A parabolic quantum dot with Rashba coupling in a magnetic field

An electron in the continuum plane has H = ½π² + 1.125r² + (σ_xπ_y − σ_yπ_x) − 0.25σ_z, with π = p + 2(−y, x) for a field B = 4, Pauli matrices σ and ħ = m = e = 1. Enclose E, the second level with J = L_z + σ_z/2 = 1/2.

Bounds, including intermediate ones, are rounded outwards (lower ones down, upper ones up). Relative gaps come from the printed numbers.

The Fock–Darwin frequencies are Ω = √(2.25 + 4) = 2.5 and Ω ± B/2 = 4.5 and 0.5. With n₊ and n₋ circular quanta, L_z = n₊ − n₋ and the energy is 2.5 + 4.5n₊ + ½n₋ − 0.25σ_z. The coupling raises n₊ while turning ↑ to ↓, with the squared element (1·4.5)²(n₊ + 1)/2.5 = 8.1(n₊ + 1), and raises n₋ while turning ↓ to ↑, with 0.1(n₋ + 1). The sector is a chain with energies aᵢ and bonds bᵢ from i to i + 1:
i | n₊, n₋, spin | aᵢ | bᵢ²
0 | 0, 0, ↑ | 2.25 | 8.1
1 | 1, 0, ↓ | 7.25 | 0.1
2 | 1, 1, ↑ | 7.25 | 16.2
3 | 2, 1, ↓ | 12.25 | 0.2
4 | 2, 2, ↑ | 12.25 | 24.3
5 | 3, 2, ↓ | 17.25 | 0.3
6 | 3, 3, ↑ | 17.25 | 32.4
7 | 4, 3, ↓ | 22.25 | 0.4

Cutting the chain gives upper bounds. For lower bounds, Cauchy–Schwarz trades each bond b of the tail for shifts −w and −b²/w of its two sites. If the tail then stays above ε, there are at most as many levels below ε as negative pivots dᵢ = aᵢ − ε − bᵢ²/dᵢ₊₁.

Keep 3 sites, with w alternating between 2.3 and 0.04 from b₂ on. Site 3 becomes 12.25 − 0.04 − 16.2/2.3 ≥ 5.1, and site 4 becomes 12.25 − 2.3 − 0.2/0.04 ≥ 4.9. Every two sites these rise by 1.5 and 2.5. At ε = 4.9:
  d₂ = 2.35 − 2.3 ≈ 0.0500
  d₁ = 2.35 − 0.1/0.0500 ≈ 0.350
  d₀ = −2.65 − 8.1/0.350 ≈ −26
With one negative pivot, E ≥ 4.9. The plain cut at ε = 7.2 has
  d₂ = 0.05
  d₁ = 0.05 − 0.1/0.0500 ≈ −1.95
  d₀ = −4.95 + 8.1/1.95 ≈ −0.80
With two negative pivots, E ≤ 7.2.

Keep 6 sites, with w alternating between 0.029 and 1.9 from b₅ on. Site 6 becomes 17.25 − 1.9 − 0.3/0.029 ≥ 5.0051724, and site 7 becomes 22.25 − 0.029 − 32.4/1.9 ≥ 5.1683684. Every two sites these rise by 1.6 and 0.74. At ε = 4.9882628:
  d₅ = 12.2617372 − 0.029 ≈ 12.2327372
  d₄ = 7.2617372 − 24.3/12.2327372 ≈ 5.27526438
  d₃ = 7.2617372 − 0.2/5.27526438 ≈ 7.2238244082
  d₂ = 2.2617372 − 16.2/7.2238244082 ≈ 0.0191577733
  d₁ = 2.2617372 − 0.1/0.0191577733 ≈ −2.9580761
  d₀ = −2.7382628 + 8.1/2.9580761 ≈ 0.0000035
With one negative pivot, E ≥ 4.9882628. The plain cut at ε = 4.9882708 has
  d₅ = 12.2617292
  d₄ = 7.2617292 − 24.3/12.2617292 ≈ 5.27995325
  d₃ = 7.2617292 − 0.2/5.27995325 ≈ 7.223850077
  d₂ = 2.2617292 − 16.2/7.223850077 ≈ 0.019157742
  d₁ = 2.2617292 − 0.1/0.019157742 ≈ −2.958093
  d₀ = −2.7382708 + 8.1/2.958093 ≈ −0.000020
With two negative pivots, E ≤ 4.9882708.

In exact arithmetic, with gaps relative to the oscillator energy 2.5:
sites | first w | lower | upper | relative gap | seconds
2 | 0.61 | 4.6 | 8.6 | 1.6 | 0.03
3 | 2.3 | 4.9 | 7.2 | 0.92 | 0.03
4 | 0.04 | 4.9877 | 4.9972 | 0.0038 | 0.04
5 | 2 | 4.9882 | 4.9908 | 0.0010 | 0.04
6 | 0.029 | 4.9882628 | 4.9882708 | 3.2e-6 | 0.04
8 | 0.027 | 4.9882628387 | 4.9882628410 | 9.2e-10 | 0.05

The eigenstate's weights on sites 0 to 5 are about 0.0030, 0.0028, 0.7572, 0.2350, 0.0017 and 2.7e-4 (uncertified). They give ⟨σ_z⟩ ≈ 0.524.

The lowest level at six values of J:
J | without the coupling | lower | upper
3/2 | 6.75 | 4.50735 | 4.50736
1/2 | 2.25 | 0.95835 | 0.95836
−1/2 | 2.75 | 1.39374 | 1.39375
−3/2 | 3.25 | 1.83426 | 1.83427
−5/2 | 3.75 | 2.27886 | 2.27887
−7/2 | 4.25 | 2.72677 | 2.72678
Of these, J = 1/2 is the lowest.